When does a Dirac level dive? Critical couplings of a uniform ball of charge

In the continuum in three dimensions (ħ = c = 1, unit mass), the radial Dirac equations are G′ + κG/r = (1 + E − V)F and F′ − κF/r = (1 − E + V)G. Here V = −ζf, with f = (3 − r²/0.01)/0.2 for r < 0.1 and 1/r beyond. For κ = −1, 1 and −2, bound the ζ at which the lowest level reaches the lower continuum, E = −1. Errors are relative to that ζ.

Bounds are rounded outwards (lower ones down, upper ones up). Errors come from the printed numbers.

At E = −1, eliminating F leaves the form ∫[(G′ + κG/r)²/(ζf) + (2 − ζf)G²] dr, which is positive until the level dives. Completing the square with any y(r) gives ζ ≥ inf L, where L = (2 + y′ − 2κy/r)/((1 + y²)f). Setting the form to zero for a trial G, with averages in G², gives ζ ≤ (1 + √(1 + PK))/P, with P = ⟨f⟩ and K = ⟨(G′/G + κ/r)²/f⟩. From a simple start, and with coefficients from convex optimization, each step adds the term that does best and can be rounded and proved in interval arithmetic, with near ties going to the shorter formula. A few of the others, picked by rank, are compared with it, using unrounded and uncertified optima. The tables give L at a few radii, the lower bound's error, and the time to round and prove it. Errors are measured from the middle of a validated node count's interval.

Take κ = −1.
1. With y = 0.9, L = (2 + 1.8/r)/(1.81f) ≥ 1.1, tightest at r ≈ 0.096.
2. Adding r/√(0.04 + r²) removes 82% of the error. That gain would be 97% as large with r/(0.2 + r) and 61% with 1/(0.05 + r). The constant drops out. With y = 1.41r/√(0.04 + r²), y′ + 2y/r = 7.05(3 + 50r²)/(1 + 25r²)^(3/2) and L ≥ 1.378, tightest at r ≈ 0.083 and 0.38.
A node count gives 1.43710 < ζ < 1.43711.
step | L(0.03) | L(0.077) | L(0.16) | L(0.38) | L(1) | error | time
1 | 2.35 | 1.16 | 1.17 | 1.41 | 2.10 | 23% | 10 ms
2 | 1.499 | 1.381 | 1.475 | 1.379 | 1.655 | 4.1% | 30 ms
G = r e^(−7r) has P ≈ 6.20404 and K = ⟨7²/f⟩ ≈ 10.6032, so ζ ≤ 1.479 (2.9%). G = r² e^(−12r^(1/3)) has P ≈ 5.51477 and K = ⟨(1/r − 4/r^(2/3))²/f⟩ ≈ 8.63935, so ζ ≤ 1.4461 (0.63%).

Take κ = 1.
1. With y = −0.9, L = (2 + 1.8/r)/(1.81f) ≥ 1.1, tightest at r ≈ 0.097.
2. Adding 1/r removes 83% of the error. That gain would be 99.8% as large with r/(0.000025 + r²). The constant drops out. With y = −0.117/r, y′ − 2y/r = 0.351/r² and L ≥ 1.531, tightest at r ≈ 0.083 and 0.34.
A node count gives 1.6200 < ζ < 1.6201.
step | L(0.02) | L(0.068) | L(0.14) | L(0.31) | L(0.9) | error | time
1 | 3.43 | 1.24 | 1.15 | 1.34 | 1.99 | 32% | 7 ms
2 | 1.687 | 1.550 | 1.641 | 1.534 | 2.154 | 5.5% | 30 ms
G = r² e^(−9.8r) has P ≈ 4.81268 and K = ⟨(3/r − 9.8)²/f⟩ ≈ 10.7323, so ζ ≤ 1.716 (5.9%). G = r^(7/2) e^(−18r^(1/3)) has P ≈ 4.27197 and K = ⟨(4.5/r − 6/r^(2/3))²/f⟩ ≈ 8.15454, so ζ ≤ 1.636 (0.98%).

Take κ = −2.
1. With y = 1, L = (2 + 4/r)/(2f) ≥ 2.09, tightest at r ≈ 0.099.
2. Adding r/(0.0025 + r²) removes 77% of the error. That gain would be 99% as large with e^(−10r). With y = 1.54 − 0.101r/(0.0025 + r²), y′ + 4y/r = 6.16/r − 202(1 + 240r²)/(1 + 400r²)² and L ≥ 2.324, tightest at r ≈ 0.088 and 0.36.
3. Adding r e^(−50r) removes 49% of the error. That gain would be 89% as large with r/√(0.0025 + r²). With y = 1.4 − 0.083r/(0.0025 + r²) − 47r e^(−50r), y′ + 4y/r = 5.6/r − 166(1 + 240r²)/(1 + 400r²)² + 235(10r − 1)e^(−50r) and L ≥ 2.359, tightest at r ≈ 0.094 and 0.28.
A node count gives 2.3947 < ζ < 2.3948.
step | L(0.04) | L(0.093) | L(0.17) | L(0.35) | L(0.9) | error | time
1 | 3.59 | 2.11 | 2.17 | 2.35 | 2.90 | 13% | 10 ms
2 | 2.803 | 2.331 | 2.403 | 2.325 | 2.508 | 3.0% | 70 ms
3 | 2.373 | 2.361 | 2.381 | 2.367 | 2.628 | 1.5% | 90 ms
G = r² e^(−13r) has P ≈ 6.24167 and K = ⟨13²/f⟩ ≈ 32.6664, so ζ ≤ 2.454 (2.5%). G = r^(7/2) e^(−19r^(1/3)) has P ≈ 4.95273 and K = ⟨(1.5/r − 19/(3r^(2/3)))²/f⟩ ≈ 23.8659, so ζ ≤ 2.407 (0.51%).

The local and trial bounds alone prove that κ = −1 dives before κ = 1, and prove that κ = 1 dives before κ = −2. With ζ = Z/137, they put the critical charge for κ = −1 between 188.7 and 198.2.